Positive operators on three qubits: is AB + BA ≥ 0?

X, Y, Z are Pauli matrices, and a string is a product of them. Show that A and B are nonnegative, and decide whether AB + BA ≥ 0, as it would be for numbers.
  (a) A = 4 − Z₁ − Z₁Z₂ + 2Z₃; B = 2 + X₁X₂ + Z₁Z₂
  (b) A = 3 + Z₁ + Z₁Z₂ + Z₃; B = 7 + 4X₁X₂ + 3Z₁Z₂
  (c) A = 5 + 2Z₁ − 2Z₁Z₂ − Z₃; B = 5 − X₁X₂ + 4Z₁Z₂
  (d) A = 6 + 3Z₁ − Z₁Z₂ + 2Z₃; B = 5 − 3X₁X₂ − 2Z₁Z₂

Bounds are rounded outwards (lower ones down, upper ones up).

(a) A sum Σ aP of mutually anticommuting strings squares to Σ a², so it is at least −√(Σ a²). Splitting the terms into such groups,
  −Z₁ − Z₁Z₂ + 2Z₃ ≥ −4 (term by term)
and A ≥ 0. Likewise
  X₁X₂ + Z₁Z₂ ≥ −2 (term by term)
and B ≥ 0. If A and B commuted, that would settle it. But AB − BA = −2iY₁X₂.

Anticommuting pairs drop out of the symmetric product: AB + BA = 14 − 2Z₂ − 4Z₁ + 2Y₁Y₂ + 4Z₁Z₂ + 4X₁X₂Z₃ + 4Z₁Z₂Z₃ + 8Z₃ + 8X₁X₂. The question is whether M = AB + BA = 14 + 2H is nonnegative, where H = −Z₂ − 2Z₁ + Y₁Y₂ + 2Z₁Z₂ + 2X₁X₂Z₃ + 2Z₁Z₂Z₃ + 4Z₃ + 4X₁X₂.

Take these blocks side by side (unnormalized, with Z = 1 on ↑):
  6|↑↑⟩ − |↓↓⟩ on sites 1 and 2, with ⟨Z₁⟩ = ⟨Z₂⟩ = 35/37, ⟨X₁X₂⟩ = −12/37, ⟨Y₁Y₂⟩ = 12/37, ⟨Z₁Z₂⟩ = 1
  |↓⟩ on site 3, with ⟨Z₃⟩ = −1
A term's mean is the product of its parts' means in the blocks. This gives ⟨H⟩ = −35/37 − 2·(35/37) + 12/37 + 2 + 2·(−12/37)·(−1) + 2·(−1) + 4·(−1) + 4·(−12/37) = −265/37 ≤ −7.1621. Then ⟨M⟩ = 14 + 2·(−265/37) = −12/37 ≤ −0.3243, so the inequality is false. M's least eigenvalue (uncertified) is about −0.325.

(b) Grouping the terms,
  Z₁ + Z₁Z₂ + Z₃ ≥ −3 (term by term)
and A ≥ 0. Likewise
  4X₁X₂ + 3Z₁Z₂ ≥ −7 (term by term)
and B ≥ 0. But AB − BA = 8iY₁X₂.

Now AB + BA = 48 + 6Z₂ + 14Z₁ − 8Y₁Y₂ + 32Z₁Z₂ + 8X₁X₂Z₃ + 6Z₁Z₂Z₃ + 14Z₃ + 24X₁X₂. The question is whether M = AB + BA = 48 + 2H is nonnegative, where H = 3Z₂ + 7Z₁ − 4Y₁Y₂ + 16Z₁Z₂ + 4X₁X₂Z₃ + 3Z₁Z₂Z₃ + 7Z₃ + 12X₁X₂.

Take the state:
  |↑↓↓⟩ − 2|↓↑↓⟩ on sites 1, 2 and 3, with ⟨Z₁⟩ = −3/5, ⟨Z₂⟩ = 3/5, ⟨Z₃⟩ = ⟨Z₁Z₂⟩ = −1, ⟨X₁X₂⟩ = ⟨Y₁Y₂⟩ = −4/5, ⟨X₁X₂Z₃⟩ = 4/5, ⟨Z₁Z₂Z₃⟩ = 1
This gives ⟨H⟩ = 3·(3/5) + 7·(−3/5) − 4·(−4/5) + 16·(−1) + 4·(4/5) + 3 + 7·(−1) + 12·(−4/5) = −128/5 = −25.6. Then ⟨M⟩ = 48 + 2·(−25.6) = −3.2, so the inequality is false. M's least eigenvalue is about −3.314.

(c) Grouping the terms,
  2Z₁ − 2Z₁Z₂ − Z₃ ≥ −5 (term by term)
and A ≥ 0. Likewise
  −X₁X₂ + 4Z₁Z₂ ≥ −5 (term by term)
and B ≥ 0. But AB − BA = −4iY₁X₂.

Now AB + BA = 34 + 16Z₂ + 20Z₁ − 4Y₁Y₂ + 20Z₁Z₂ + 2X₁X₂Z₃ − 8Z₁Z₂Z₃ − 10Z₃ − 10X₁X₂. The question is whether M = AB + BA = 34 + 2H is nonnegative, where H = 8Z₂ + 10Z₁ − 2Y₁Y₂ + 10Z₁Z₂ + X₁X₂Z₃ − 4Z₁Z₂Z₃ − 5Z₃ − 5X₁X₂.

Take the state:
  2|↑↓↑⟩ + 3|↓↑↑⟩ on sites 1, 2 and 3, with ⟨Z₁⟩ = −5/13, ⟨Z₂⟩ = 5/13, ⟨Z₃⟩ = 1, ⟨X₁X₂⟩ = ⟨Y₁Y₂⟩ = ⟨X₁X₂Z₃⟩ = 12/13, ⟨Z₁Z₂⟩ = ⟨Z₁Z₂Z₃⟩ = −1
This gives ⟨H⟩ = 8·(5/13) + 10·(−5/13) − 2·(12/13) + 10·(−1) + 12/13 − 4·(−1) − 5 − 5·(12/13) = −225/13 ≤ −17.3076. Then ⟨M⟩ = 34 + 2·(−225/13) = −8/13 ≤ −0.6153, so the inequality is false. M's least eigenvalue is about −0.649.

(d) Grouping the terms,
  3Z₁ − Z₁Z₂ + 2Z₃ ≥ −6 (term by term)
and A ≥ 0. Likewise
  −3X₁X₂ − 2Z₁Z₂ ≥ −5 (term by term)
and B ≥ 0. But AB − BA = −18iY₁X₂.

Now AB + BA = 64 − 12Z₂ + 30Z₁ − 6Y₁Y₂ − 34Z₁Z₂ − 12X₁X₂Z₃ − 8Z₁Z₂Z₃ + 20Z₃ − 36X₁X₂. The question is whether M = AB + BA = 64 + 2H is nonnegative, where H = −6Z₂ + 15Z₁ − 3Y₁Y₂ − 17Z₁Z₂ − 6X₁X₂Z₃ − 4Z₁Z₂Z₃ + 10Z₃ − 18X₁X₂.

Take the state:
  2|↑↑↓⟩ + 5|↓↓↓⟩ on sites 1, 2 and 3, with ⟨Z₁⟩ = ⟨Z₂⟩ = −21/29, ⟨Z₃⟩ = ⟨Z₁Z₂Z₃⟩ = −1, ⟨X₁X₂⟩ = 20/29, ⟨Y₁Y₂⟩ = ⟨X₁X₂Z₃⟩ = −20/29, ⟨Z₁Z₂⟩ = 1
This gives ⟨H⟩ = −6·(−21/29) + 15·(−21/29) − 3·(−20/29) − 17 − 6·(−20/29) − 4·(−1) + 10·(−1) − 18·(20/29) = −1036/29 ≤ −35.7241. Then ⟨M⟩ = 64 + 2·(−1036/29) = −216/29 ≤ −7.4482, so the inequality is false. M's least eigenvalue is about −7.456.